Delsarte–Yudin bounds for 128 particles on the sphere S¹⁴ with the exponential repulsion exp(−3r)

N = 128 classical particles lie on the unit sphere in ℝ¹⁵, and r is the chord between two. The energy E sums exp(−3r) over all 8128 pairs, and E₀ is its minimum.

Bounds are rounded outwards (lower ones down, upper ones up). Gaps come from the printed bounds.

Write exp(−3r) as f(t), with t = x·y = 1 − r²/2. The zonal polynomials of S¹⁴ are P₁ = t, P₂ = (15t² − 1)/14, P₃ = (17t³ − 3t)/14, P₄ = (323t⁴ − 102t² + 3)/224, … By the addition theorem, each structure factor S_k = 1 + (1/64) Σ_pairs P_k(t) is a sum of squares. For h = Σ c_k P_k,
E = 8192 c₀ − 64 h(1) + Σ_pairs (f − h) + 64 Σ_(k≥1) c_k S_k,
so E₀ ≥ 8192 c₀ − 64 h(1) if h ≤ f and c₁, c₂, … ≥ 0.

Where should h touch f? The uniform moments are ⟨t^j⟩ = 0, 1/15, 0, 1/85, … If S₁ to S_m vanished, a particle's 127 partners would have Σ t^j = 128⟨t^j⟩ − 1 = −1, 113/15, −1, 43/85, … up to j = m. Rule m, the Gauss or Radau quadrature for these sums, puts w partners at each root t of a polynomial. As f's derivatives are nonnegative, its Hermite interpolant there is an h ≤ f. Each has c_k ≥ 0, and proves E₀ ≥ 64 Σ w f. The last column is the rule's own 1 + Σ w P_(m+1)(t), which no real configuration can make negative. All entries are calculated from the unrounded t and w.
m | polynomial | t (w) | f(t) | lower bound | S_(m+1)
1 | 127t + 1 | −0.008 (127) | 0.01413 | 114.8 | −8.1
2 | (t + 1)(135t − 7) | −1 (7.21), 0.052 (119.79) | 0.002479, 0.01606 | 124.29 | −7.5
3 | 120t² + 15t − 7 | −0.312 (49.6), 0.187 (77.4) | 0.007754, 0.02181 | 132.643 | 0.084
At m = 4 the rule needs w = −0.089 at t = −1. Rule 3 has S₅ = 1.6, S₆ = 1.4, S₇ = 0.76, S₈ = 0.86, S₉ = 1.1, and nothing negative up to k = 16, so by duality those degrees add nothing.

For an explicit h of degree 3, round the nodes to −0.3, −0.3, 0.2, 0.2 (doubled where h is tangent). Calculated unrounded and shown to 7 decimals, f's divided differences are
order 0: 0.007928, 0.007928, 0.0224889, 0.0224889
order 1: 0.0147502, 0.0291218, 0.0533371
order 2: 0.0287432, 0.0484306
order 3: 0.0393748
h = 0.007928 + 0.0147502(t + 0.3) + 0.0287432(t + 0.3)² + 0.0393748(t + 0.3)²(t − 0.2)
= 0.0142312 + 0.0308149t + 0.0444931t² + 0.0393748t³
= 0.0171974 + 0.0377634 P₁ + 0.0415269 P₂ + 0.0324263 P₃.
Here f − h = (t + 0.3)²(t − 0.2)² f⁽⁴⁾(ξ)/24 ≥ 0, h(1) = 0.128914 and E₀ ≥ 132.63.

The best of 144 numerical descents has, numerically, 128 inequivalent sites, with t from −0.54 to 0.350. Its verified energy gives 132.643 ≤ E₀ ≤ 133.146. Random positions average 143.70, so the correlation energy (the amount that the upper bound saves) is 10.55. Relative to the correlation energy, the gap is 174% at degree 1, 84% at 2 and 4.8% at 3.

Of the remaining gap of 0.503, Σ (f − h) supplies 96.0% (all shares are uncertified, and from unrounded values). Here the trial's pairs are assigned to the relaxed optimum's nearest shell in t:
r | partners, relaxed | partners, trial | share of gap
1.275 | 77.4 | 77.78 | 58.3%
1.620 | 49.6 | 49.22 | 37.7%
The S_k supply 4.0%. Forbidding P_k at degree 3 adds the last column to the relative gap. A 0 means zero within the solvers' tolerance.
k | c_k | relaxed S_k | trial S_k | share of gap | loss
1 | 0.0375 | 0 | 3.1×10⁻⁸ | under 0.1% | 781%
2 | 0.0411 | 0 | 0.00044 | 0.2% | 168%
3 | 0.0309 | 0 | 0.0096 | 3.8% | 79%

No slack term can exceed the gap, so a ground state has every r ≥ 0.15 (by interval bounds on the last f − h; the trial's least is 1.141) and S₁ ≤ 0.503/(64c₁) ≤ 0.21, or |Σx| ≤ 5.2.